Moment hierarchy for the spin-1/2 XYZ model on a six-coordinated tetragonal net, J = (1, 1, 0.5), η = 0.8, Δ = 0.4

Spins 1/2 with Pauli matrices X, Y, Z sit on an infinite six-coordinated tetragonal net. Its 3D cell has four sites (A1 to A4), and A4(0,−1,1) is A4 shifted by (0,−1,1) cells. Each cell's twelve bonds form three symmetry classes:
class 1, J₁ = 1: A1–A4(0,−1,1), A1–A4(0,−1,−1), A2–A3(1,0,1), A2–A3(1,0,−1) (making chains)
class 2, J₂ = 1: A1–A2, A1–A3, A2–A4, A3–A4 (making squares)
class 3, J₃ = 0.5: A1–A2(0,0,−1), A1–A3(0,0,1), A2–A4(0,0,−1), A3–A4(0,0,1) (making chains)
H = Σ J (XᵢXⱼ + η YᵢYⱼ + Δ ZᵢZⱼ) counts each bond once, with η = 0.8 and Δ = 0.4. Bound the ground-state energy per site, e.

Bounds and proved ranges are rounded outwards (lower ends down, upper ends up). Gaps and percentages come from the printed numbers.

Let x₁, x₂, x₃ be the means of ⟨XX⟩ over each class, y₁, y₂, y₃ those of ⟨YY⟩ over each class and z₁, z₂, z₃ those of ⟨ZZ⟩ over each class. Then e = x₁ + x₂ + 0.5 x₃ + 0.8 y₁ + 0.8 y₂ + 0.4 y₃ + 0.4 z₁ + 0.4 z₂ + 0.2 z₃. One bond splits into blocks with ZZ = −1 and 1, with levels −2.2, 1.4, 0.2, 0.6 in classes 1 and 2; −1.1, 0.7, 0.1, 0.3 in class 3. Term by term, e ≥ −2 × 2.2 − 1.1 = −5.5000.

Any state bounds e from above. These repeat a unit along the given cell vectors, perhaps with commuting or disjoint gates on top, so that interval arithmetic can evaluate them on the infinite lattice.
optimized unit | repeated by | e ≤
eight unentangled spins | (1,1,0) (1,−1,0) (0,0,1) | −2.5 + 10⁻⁶
eight spins with 24 commuting gates exp(−iθSᶻSᶻ), one a bond, in local axes | (1,1,0) (1,−1,0) (0,0,1) | −2.6910
two 12-site clusters | (1,1,0) (1,−1,0) (0,0,3) | −2.6195
two 12-site clusters joined by six 4-site gates | (1,1,0) (1,−1,0) (0,0,3) | −2.6777

The matrix ⟨P†Q⟩ over any list of operators is positive semidefinite in every state. A ground state averaged over symmetries keeps its energy, so entries can be equated under translations and 8 point operations, and many vanish or coincide by spin symmetries and time reversal. Optimizing over the remaining entries, or moments, is a semidefinite program, whose dual certificate is verified in interval arithmetic. The list is centred on A1, with 1 included, and reach is the sum of an operator's sites' distances from the centre, in bonds. For example, with A1, A4(0,−1,1), A2, A2(0,0,−1) as sites 0 to 3, the matrix's real part includes
P \ Q | X₀ | X₁ | X₂ | iZ₀Y₂ | iZ₀Y₃
X₀ | 1 | x₁ | x₂ | y₂ | y₃
X₁ | x₁ | 1 | ⟨X₁X₂⟩ | 0 | 0
X₂ | x₂ | ⟨X₁X₂⟩ | 1 | −z₂ | 0
iZ₀Y₂ | y₂ | 0 | −z₂ | 1 | ⟨Y₂Y₃⟩
iZ₀Y₃ | y₃ | 0 | 0 | ⟨Y₂Y₃⟩ | 1

rung | operators added (how many) | moments | e ≥ | relative gap to −2.6910 | seconds
1 | X, Y, Z to reach 1 (21); H's own bond strings to reach 1 (18) | 36 | −2.9552 | 9.8% | <0.1
2 | X, Y, Z to reach 4 (624) | 1350 | −2.9552 | 9.8% | 5
3 | other Pauli strings on bonds to reach 1 (36) | 1350 | −2.7275 | 1.4% | 7
4 | H's own bond strings to reach 3 (108) | 2865 | −2.7275 | 1.4% | 19

Starting from rung 3's −2.7275, each group of operators is either dropped or extended by one shell:
operators | e ≥ if dropped | next reach (how many) | moments | e ≥ if extended
X, Y, Z | −2.9552 | not run | – | –
H's own bond strings | −2.7275 | 3 (108) | 2865 | −2.7275
other Pauli strings on bonds | −2.9552 | not run | – | –

Rung 3 raises the −5.5000 found by hand to −2.7275, with a separate certificate that isn't printed. So −2.7275 ≤ e ≤ −2.6910, which is 0.1910 to 0.2275 below the unentangled state's −2.5. Diagonalizing 16 sites with periods (1,0,0) (0,1,2) (0,1,−2) gives an uncertified −1.8449, which the upper bound rules out for the infinite lattice. Minimizing and maximizing a mean under rung 3 and e ≤ −2.6910 bounds it too.
symmetry-averaged mean | rung 4, uncertified | best trial state | proved range
x₁ | −0.897 | −0.933 | −0.969 to −0.746
x₂ | −0.898 | −0.933 | −0.970 to −0.748
x₃ | −0.870 | −0.918 | not run
y₁ | −0.192 | −0.137 | not run
y₂ | −0.196 | −0.137 | not run
y₃ | −0.106 | −0.060 | not run
z₁ | −0.162 | −0.137 | not run
z₂ | −0.164 | −0.137 | not run
z₃ | −0.074 | −0.060 | −0.175 to 0.028
XX on A1–A1(0,0,1) (2 steps) | 0.865 | not run | 0.681 to 0.957
XX on A1–A4 (2 steps) | 0.869 | not run | 0.684 to 0.961
XX on A1–A2(0,0,1) (3 steps) | −0.864 | not run | −0.957 to −0.678
XX on A1–A4(0,−1,0) (3 steps) | −0.863 | not run | not run
XX on A1–A1(0,0,3) (4 steps) | 0.863 | not run | not run

At other values of Δ, rung 3 and a state with commuting gates, its repeating unit and angles chosen afresh for each row, give these bounds, beside some of the rung's uncertified means:
Δ | e ≥ | e ≤ | relative gap | z₁ | z₂ | z₃ | XX on A1–A1(0,0,1)
−0.2 | −2.5629 | −2.5494 | 0.53% | −0.09 | −0.09 | −0.04 | 0.96
0 | −2.6065 | −2.5870 | 0.75% | −0.11 | −0.11 | −0.05 | 0.93
0.2 | −2.6612 | −2.6344 | 1.0% | −0.14 | −0.14 | −0.06 | 0.90
0.6 | −2.8068 | −2.7560 | 1.8% | −0.19 | −0.20 | −0.09 | 0.82
0.8 | −2.9041 | −2.8286 | 2.7% | −0.24 | −0.25 | −0.13 | 0.76
1.2 | −3.4256 | −3.3497 | 2.3% | −0.84 | −0.84 | −0.79 | 0.09